A massless particle in a sum of two powers in two dimensions: local-energy bounds for a nonlocal operator

In the continuum in two dimensions (ħ = c = 1), H = |p| + V(r), where |p| = √(−∇²) and V = r^(3/2) + 4√r. Bound the lowest level E for m = 0, |m| = 1 and |m| = 3. Gaps are relative to the kinetic energy.

Bounds are rounded outwards (lower ones down, upper ones up). Gaps come from the printed numbers.

Dividing out r^|m| turns each sector into the radial problem in D = 2 + 2|m| dimensions. The kernel of |p| is negative off the diagonal, so Barta's inequality survives: E ≥ inf L, with L = V + (|p|ψ)/ψ, for any positive ψ. Take ψ = z^h Q(z), with z = a²/(a² + r²), h = (D + 1)/2 and a polynomial Q. Since z^h is the Poisson kernel, |p| acts on it by a derivative in a, and further derivatives give |p|z^(h+j) = z^h Tⱼ(z)/a, with T₀ = 2hz − 1 and Tⱼ₊₁ = Tⱼ + [Tⱼ/2 − (1 − z)(hTⱼ + zTⱼ′)]/(h + j). For each number of terms, a is chosen anew and linear programs choose Q, which is rounded to integers, and interval arithmetic proves each infimum. The tables show L at a few radii, the Ritz upper bound from the same functions, and the gap between the two bounds.

For m = 0, D = 2, and the recursion starts with T₀ = −1 + 3z, T₁ = −1/3 − 2z + 5z², T₂ = −1/5 − 3z/5 − 3z² + 7z³ and T₃ = −1/7 − 12z/35 − 6z²/7 − 4z³ + 9z⁴.
- a = 0.5 and Q = 1 give L = V + (−2 + 6z) ≥ 3.95, tightest at r ≈ 0 and 0.72. This ψ has ⟨|p|⟩ = 2 and ⟨V⟩ ≈ 2.6507.
- a = 0.4 and Q = 45 − 59z + 30z² give L = V + (−470 + 3525z − 5775z² + 3150z³)/(6Q) ≥ 4.41, tightest at r ≈ 0.25 and 0.73.
- a = 0.5 and Q = 5 + 108z − 399z² + 661z³ − 535z⁴ + 172z⁵ give L ≥ 4.505, tightest at r ≈ 0, 0.22 and 0.99.
- With two or four terms the search removed under 15% of the error, so no bound is listed.
terms | L(0.08) | L(0.25) | L(0.5) | L(1) | L(2.5) | lower | upper | gap | lower bound's time
1 | 5.00 | 4.92 | 4.18 | 4.20 | 8.51 | 3.95 | 4.651 | 40% | 8 ms
3 | 5.12 | 4.43 | 4.52 | 4.62 | 8.80 | 4.41 | 4.622 | 12% | 0.2 s
6 | 5.059 | 4.522 | 4.518 | 4.512 | 7.114 | 4.505 | 4.5918 | 5.0% | 0.3 s
With up to eight terms Ritz reaches 4.5915, which leaves a gap of 4.9% of the kinetic energy, itself about 1.75.

For |m| = 1, D = 4, and the recursion starts with T₀ = −1 + 5z, T₁ = −1/5 − 2z + 7z², T₂ = −3/35 − 3z/7 − 3z² + 9z³ and T₃ = −1/21 − 4z/21 − 2z²/3 − 4z³ + 11z⁴.
- a = 0.6 and Q = 1 give L = V + (−5 + 25z)/3 ≥ 5.53, tightest at r ≈ 0.96. This ψ has ⟨|p|⟩ = 10/3 and ⟨V⟩ ≈ 3.2465.
- a = 0.6 and Q = 5 − 2z give L = V + (−23 + 145z − 70z²)/(3Q) ≥ 5.77, tightest at r ≈ 0 and 0.96.
- a = 0.6 and Q = 20 − 31z + 16z² give L = V + (−531 + 5430z − 9275z² + 5040z³)/(21Q) ≥ 6.27, tightest at r ≈ 0.39 and 0.90.
- a = 0.6 and Q = 33 + 94z − 581z² + 1066z³ − 877z⁴ + 277z⁵ give L ≥ 6.324, tightest at r ≈ 0.52 and 1.0.
- With four terms the search removed under 15% of the error, so no bound is listed.
terms | L(0.12) | L(0.4) | L(0.8) | L(1.5) | L(4) | lower | upper | gap | lower bound's time
1 | 7.77 | 6.89 | 5.63 | 6.22 | 14.52 | 5.53 | 6.580 | 42% | 10 ms
2 | 7.03 | 6.82 | 5.86 | 6.43 | 14.67 | 5.77 | 6.405 | 25% | 0.2 s
3 | 7.11 | 6.27 | 6.29 | 6.90 | 14.98 | 6.27 | 6.401 | 5.2% | 0.3 s
6 | 6.768 | 6.357 | 6.352 | 6.729 | 14.611 | 6.324 | 6.3753 | 2.0% | 0.5 s
With up to eight terms Ritz reaches 6.3745, which leaves a gap of 2.0% of the kinetic energy, itself about 2.53.

For |m| = 3, D = 8, and the recursion starts with T₀ = −1 + 9z, T₁ = −1/9 − 2z + 11z², T₂ = −1/33 − 3z/11 − 3z² + 13z³ and T₃ = −5/429 − 12z/143 − 6z²/13 − 4z³ + 15z⁴.
- a = 1 and Q = 1 give L = V + (−1 + 9z) ≥ 8, tightest at r = 0. This ψ has ⟨|p|⟩ = 4 and ⟨V⟩ ≈ 4.7715.
- a = 1 and Q = 2 + z give L = V + (−19 + 144z + 99z²)/(9Q) ≥ 8.29, tightest at r ≈ 0 and 1.3.
- a = 0.8 and Q = 23 − 52z + 34z² give L = V + (−9035 + 149355z − 333630z² + 218790z³)/(396Q) ≥ 8.58, tightest at r ≈ 0.62 and 1.3.
- a = 1 and Q = 3 + 6z − 19z² + 12z³ give L = V + (−462 + 2742z + 16797z² − 42185z³ + 25740z⁴)/(143Q) ≥ 8.641, tightest at r ≈ 0.65 and 1.2.
- a = 1 and Q = 1 + 27944z − 89657z² + 123964z³ − 85132z⁴ + 24448z⁵ give L ≥ 8.67, tightest at r ≈ 0, 0.66 and 1.2.
terms | L(0.2) | L(0.6) | L(1.2) | L(2.5) | L(6) | lower | upper | gap | lower bound's time
1 | 9.53 | 9.18 | 8.38 | 10.52 | 23.74 | 8 | 8.772 | 21% | 10 ms
2 | 9.79 | 9.27 | 8.31 | 10.42 | 23.67 | 8.29 | 8.735 | 12% | 0.2 s
3 | 13.01 | 8.59 | 8.59 | 10.57 | 23.75 | 8.58 | 8.724 | 4.0% | 0.3 s
4 | 10.120 | 8.651 | 8.647 | 10.546 | 23.66 | 8.641 | 8.7106 | 1.9% | 0.4 s
6 | 9.600 | 8.677 | 8.672 | 10.176 | 21.40 | 8.67 | 8.7082 | 1.1% | 0.6 s
With up to eight terms Ritz reaches 8.7080, which leaves a gap of 1.0% of the kinetic energy, itself about 3.62.

The step from m = 0 to |m| = 1 is between 1.73 and 1.87.